Sobolev-type inequalities for a quartic potential on the line

(a) A particle on the line has H = −d²/dx² + V with V = 4x⁴ + 4x² + 9|x| (ħ²/2m = 1). E₀ is its lowest energy. Bound E₀ from below by integrals over the classically allowed region.
(b) E₀ is its lowest energy among odd states. The rest is as in (a).

Bounds are rounded outwards (lower ones down, upper ones up), and integrals are rounded up. Gaps and percentages come from the rounded numbers as printed.

(a) The ground state has no node, so work among even states. By symmetry all formulas are written for x > 0.

On the line, a well −v binds with energy at most κ², where κ^(2p − 1) = Cₚ∫vᵖ, C₁ = 1/2, C₂ = 3/16 and C₃ = 5/36 (Keller's sharp form of Sobolev's inequality). V increases, so with μ = V(R) it is at least μ − v, where v = μ − V on |x| < R and 0 elsewhere.

With x = Rs, μ − V = a(1 − s⁴) + b(1 − s²) + k(1 − s), where a = 4R⁴, b = 4R² and k = 9R. With Iₚ = ∫vᵖ over (0, R), E₀ ≥ μ − (2CₚIₚ)^(2/(2p − 1)).

I₁ = R(4a/5 + 2b/3 + k/2) = 16R⁵/5 + 8R³/3 + 9R²/2. At R = 0.4, with each term rounded up, that is at most 0.0328 + 0.1707 + 0.72 = 0.9235, so E₀ ≥ 4·0.4⁴ + 4·0.4² + 9·0.4 − (0.9235)² > 3.489.

I₂ = R(32a²/45 + 128ab/105 + 14ak/15 + 8b²/15 + 5bk/6 + k²/3) = 512R⁹/45 + 2048R⁷/105 + 168R⁶/5 + 128R⁵/15 + 30R⁴ + 27R³. At R = 0.8, with each term rounded up, that is at most 1.53 + 4.1 + 8.81 + 2.8 + 12.29 + 13.83 = 43.36, so E₀ ≥ 4·0.8⁴ + 4·0.8² + 9·0.8 − ((3/8)·43.36)^(2/3) > 4.980.

I₃ = R(128a³/195 + 1984a²b/1155 + 4a²k/3 + 32ab²/21 + 337abk/140 + 34ak²/35 + 16b³/35 + 11b²k/10 + 9bk²/10 + k³/4) = 8192R¹³/195 + 126976R¹¹/1155 + 192R¹⁰ + 2048R⁹/21 + 12132R⁸/35 + 344R⁷ + 792R⁶/5 + 1458R⁵/5 + 729R⁴/4. At R = 0.9, with each term rounded up, that is at most 10.7 + 34.5 + 67 + 37.8 + 149.3 + 164.6 + 84.2 + 172.2 + 119.6 = 839.9, so E₀ ≥ 4·0.9⁴ + 4·0.9² + 9·0.9 − ((5/18)·839.9)^(2/5) > 5.109.

Upper bound. The mean energy of any trial state is at least E₀. The state ψ = e^(−a²x²/2) has ⟨xⁿ⁺²⟩/⟨xⁿ⟩ = (n + 1)/(2a²) and ⟨x⟩ = 1/(√π·a), and kinetic energy a²/2. So ⟨H⟩ = a²/2 + 3/a⁴ + 2/a² + 9/(√π·a), which has a minimum near a = 2.04, and a = 33/16 gives E₀ ≤ 1089/512 + 65536/395307 + 512/1089 + 48/(11√π) < 5.225.

So 5.109 ≤ E₀ ≤ 5.225, a gap of 2.2% of the zero-point energy. Numerically (uncertified) E₀ ≈ 5.2195. On the same scale the lower bounds 3.489, 4.980 and 5.109 miss it by 33%, 4.6% and 2.1%, and the upper by 0.11%.

(b) Writing ψ = xf(|x|) makes f a radial function in 3 dimensions, with ∇²f = f″ + 2f′/x and weight x². Below, x stands for |x|.

In the variable ln x, H ≥ μ says that the well x²(μ − V) binds with κ ≤ 1/2. V increases, so for μ = V(R) it is enough that Cₚ∫x^(2p − 1)(μ − V)ᵖ dx over (0, R) is at most (1/2)^(2p − 1).

With x = Rs, μ − V = a(1 − s⁴) + b(1 − s²) + k(1 − s), where a = 4R⁴, b = 4R² and k = 9R. Let Iₚ = ∫x^(2p − 1)(μ − V)ᵖ over (0, R).

I₁ = R²(a/3 + b/4 + k/6) = 4R⁶/3 + R⁴ + 3R³/2. At R = 0.7, with each term rounded up, that is at most 0.1569 + 0.2401 + 0.5145 = 0.9115, within the allowed 1, so E₀ ≥ 4·0.7⁴ + 4·0.7² + 9·0.7 = 23051/2500 > 9.220.

I₂ = R⁴(a²/12 + 7ab/60 + 13ak/180 + b²/24 + 11bk/210 + k²/60) = 4R¹²/3 + 28R¹⁰/15 + 13R⁹/5 + 2R⁸/3 + 66R⁷/35 + 27R⁶/20. At R = 0.7, with each term rounded up, that is at most 0.0185 + 0.0528 + 0.105 + 0.0385 + 0.1553 + 0.1589 = 0.529, within the allowed 2/3, so E₀ ≥ 4·0.7⁴ + 4·0.7² + 9·0.7 = 23051/2500 > 9.220.

I₃ = R⁶(8a³/315 + 29a²b/560 + 12a²k/385 + ab²/28 + 2609abk/60060 + 41ak²/3080 + b³/120 + 71b²k/4620 + bk²/105 + k³/504) = 512R¹⁸/315 + 116R¹⁶/35 + 1728R¹⁵/385 + 16R¹⁴/7 + 31308R¹³/5005 + 2239R¹²/462 + 852R¹¹/385 + 108R¹⁰/35 + 81R⁹/56. At R = 0.65, with each term rounded up, that is at most 0.0007 + 0.0034 + 0.0071 + 0.0055 + 0.0232 + 0.0276 + 0.0194 + 0.0416 + 0.03 = 0.1585, within the allowed 9/40, so E₀ ≥ 4·0.65⁴ + 4·0.65² + 9·0.65 > 8.254.

Upper bound. The state f = e^(−a²x²/2) has ⟨xⁿ⁺²⟩/⟨xⁿ⟩ = (n + 3)/(2a²) and ⟨x⟩ = 2/(√π·a), and kinetic energy 3a²/2. So ⟨H⟩ = 3a²/2 + 15/a⁴ + 6/a² + 18/(√π·a), which has a minimum near a = 1.99, and a = 2 gives E₀ ≤ 6 + 15/16 + 3/2 + 9/√π = 135/16 + 9/√π < 13.516.

So 9.220 ≤ E₀ ≤ 13.516, a gap of 32% of the height above the bottom of the well. Numerically (uncertified) E₀ ≈ 13.5122. On the same scale the lower bounds 9.220, 9.220 and 8.254 miss it by 32%, 32% and 39%, and the upper by 0.028%.